A ring of 14 squares around 1/2 of a flux quantum

· · · · · A ·
· · · B C D E
· · F G ○ H ·
I J K L M N ·

A flux f = 1/2 threads the hole ○, and the lettered unit squares are field-free, with Neumann walls. Bound the lowest eigenvalue λ₁ of the continuum magnetic Laplacian.

Bounds, including those on the difference between two levels, are rounded outwards (lower ones down, upper ones up). Gaps and that difference come from the printed bounds.

For an upper bound, let ψ have constant modulus, and let its phase change only across the strips from the hole to the outside: C, H and M of length 1; FG of length 2. They add like resistors, to Σ1/length = 7/2, so λ₁ ≤ π²/(14×7/2) ≤ 0.202.

From below, split ψ into its means on the squares and a remainder, which costs at least π². That gives 1/λ₁ ≤ 1/a + 1/π², where a is the lowest level of the squares' graph Laplacian, with the phase π on LM. Less 0.0646, that matrix has these Gaussian pivots:

square | neighbours | diagonal | pivot
A | D | 0.9354 | 0.935
B | C G | 1.9354 | 1.935
C | B D | 1.9354 | 1.419
D | A C E H | 3.9354 | 2.161
E | D | 0.9354 | 0.473
F | G K | 1.9354 | 1.935
G | B F L | 2.9354 | 1.592
H | D N | 1.9354 | 0.950
I | J | 0.9354 | 0.935
J | I K | 1.9354 | 0.866
K | F J L | 2.9354 | 1.084
L | G K M | 2.9354 | 0.585
M | L N | 1.9354 | 0.226
N | H M | 1.9354 | 0.0033

All 14 are positive, so a > 0.0646 and λ₁ ≥ 0.0641. On Crouzeix–Raviart triangles of diameter h:

h | edges | Liu's bound | linear Ritz | gap/Ritz | time
1 | 97 | 0.0726 | 0.0938 | 23% | 10 ms
1/2 | 362 | 0.0776 | 0.0862 | 10% | 20 ms
1/4 | 1396 | 0.0799 | 0.0833 | 4.1% | 60 ms
1/8 | 5480 | 0.0808 | 0.0823 | 1.8% | 0.2 s

Given Liu's bound on a higher level, Lehmann–Goerisch with quartic elements encloses two.

f | graph bound | given | λ₁ | λ₂ | strips' bound
1/10 | 0.00360 | λ₃ ≥ 0.532 | 0.004720 to 0.004721 | 0.2037 to 0.2038 | π²/1225 ≤ 0.00806
1/5 | 0.0140 | λ₃ ≥ 0.504 | 0.01847 to 0.01848 | 0.1919 to 0.1920 | 4π²/1225 ≤ 0.0323
3/10 | 0.0307 | λ₃ ≥ 0.476 | 0.03984 to 0.03986 | 0.1723 to 0.1724 | 9π²/1225 ≤ 0.0726
2/5 | 0.0507 | λ₃ ≥ 0.457 | 0.06535 to 0.06536 | 0.1477 to 0.1478 | 16π²/1225 ≤ 0.129
9/20 | 0.0599 | λ₃ ≥ 0.453 | 0.07652 to 0.07653 | 0.1366 to 0.1368 | 81π²/4900 ≤ 0.164
1/2 | 0.0641 | λ₃ ≥ 0.451 | 0.08152 to 0.08154 | 0.1317 to 0.1318 | π²/49 ≤ 0.202

At f = 1/2 they avoid crossing by 0.0501 to 0.0503, and the lower quartic state has these probabilities, in percent and uncertified:

   ·    ·    ·    ·    ·  1.5    ·
   ·    ·    ·  6.5  3.2  1.1  0.9
   ·    · 11.6  8.6    ○  0.2    ·
21.4 18.1 13.2  8.7  3.9  1.1    ·